A strict-correlation bound on the ground state of six electrons hopping on 5 sites of a square lattice

A finite lattice model has six spin-½ electrons, at most two per site. The sites are A (0,0), B (1,0), C (0,1), D (1,1), E (1,2):

  A B
  C D
    E

The screened pair energy 200 exp(−r/3)/r is rounded to w = 143, 88, 51, 42 at squared distances r² = 1, 2, 4, 5. A pair on one site has w = 210. A trap 29r² around D gives the rounded site energies v = A 58, B 29, C 29, D 0, E 29. With n_i counting the particles on site i, the Hamiltonian is Ĥ = T + Σ v_i n_i + W, where W is the total repulsion and T hops with amplitude −t = −50 along the bonds AB, AC, BD, CD, DE. E₀ is its lowest eigenvalue.

Bounds are rounded outwards (lower ones down, upper ones up). Gaps come from the printed numbers.

The pair energies are
    A   B   C   D   E
A 210 143 143  88  42
B     210  88 143  51
C         210 143  88
D             210 143
E                 210

Upper bounds. Without hopping, the best configuration (list of occupied sites) is ABBCEE, with repulsion 1489 and site energy 203, so E₀ ≤ 1692. A trial vector from diagonalizing 100 states of least |S_z| gives E₀ ≤ 1532.90, with ⟨n⟩ = A 0.74, B 1.78, C 1.35, D 0.23, E 1.89 (rounding makes them total 5.99). Gaps are relative to the 159.10 that hopping gains.

Lower bounds. For any potential u, Ĥ = (T + Σ (v_i + u_i) n_i) + (W − Σ u_i n_i). The first part describes free fermions, and is at least the sum of its lowest filled levels, which are rounded down here. The second is classical, and is at least its minimum over the 45 configurations.
1. Take u = 0. The filled levels sum to −2·85.09 + 2·0.15 + 2·29.00 = −111.88. The classical minimum is 1489, at ABBCEE. So E₀ ≥ 1377.12 (gap 98%).
2. Take u = −v, which leaves bare hopping. The filled levels sum to −2·106.79 − 2·33.11 + 2·0.00 = −279.80. The classical minimum is 1489 + 203 = 1692, at ABBCEE. So E₀ ≥ 1412.20 (gap 76%).
3. Take the mean field of the trial occupations, Σ_{j≠i} w_ij ⟨n_j⟩ + 105⟨n_i⟩, rounded and shifted: u = (153, 69, 131, 335, 0). The filled levels sum to 2·18.98 + 2·65.00 + 2·138.49 = 444.94. The classical minimum is 1802 − 1107 = 695, at AACDDE. So E₀ ≥ 1139.94 (gap 247%).
4. Maximize over u, which is Kohn–Sham theory with the strictly correlated functional, and round: u = (79, 76, 128, 193, 0). The filled levels sum to 2·8.31 + 2·48.26 + 2·131.67 = 376.48. The classical minimum is 1802 − 672 = 1130, at AACDDE (tied with ABBCEE, ABCDDE, ABCDEE and BBCCEE). So E₀ ≥ 1506.48 (gap 17%).

Before u is rounded, mixtures of the free ground states and of the classical minima share one density, A 0.84, B 1.77, C 1.21, D 0.31, E 1.87 (uncertified). The determinant of the filled levels is itself a trial state, with energy at most 1544.1. The gap of 26.42 has two sources: the trial vector lies 7.53 above step 4's sum of levels and 18.89 above its classical minimum. Eight of the vector's likeliest configurations are
configuration | repulsion W | Σu | W − Σu above its minimum | probability
ABBCEE | 1489 | 359 | 0 | 0.357
BBCCEE | 1538 | 408 | 0 | 0.275
ABCCEE | 1563 | 411 | 22 | 0.065
AABCEE | 1526 | 362 | 34 | 0.047
ABCDEE | 1606 | 476 | 0 | 0.046
ABBCDE | 1707 | 552 | 25 | 0.041
AABBEE | 1574 | 310 | 134 | 0.033
BBCCDE | 1765 | 601 | 34 | 0.028

Changing the hopping, with u optimized anew and each gap relative to that hopping's gain:
t | E₀ ≥, with u = 0 | E₀ ≥, best u | E₀ ≤ | gap
3 | 1602.5 | 1685.32 | 1690.49 | 342%
8 | 1589.5 | 1671.74 | 1682.59 | 115%
30 | 1485.1 | 1593.02 | 1614.31 | 27%
50 | 1377.1 | 1506.48 | 1532.90 | 17%
80 | 1211.5 | 1362.72 | 1395.38 | 11%
300 | −16.8 | 189.15 | 236.36 | 3.2%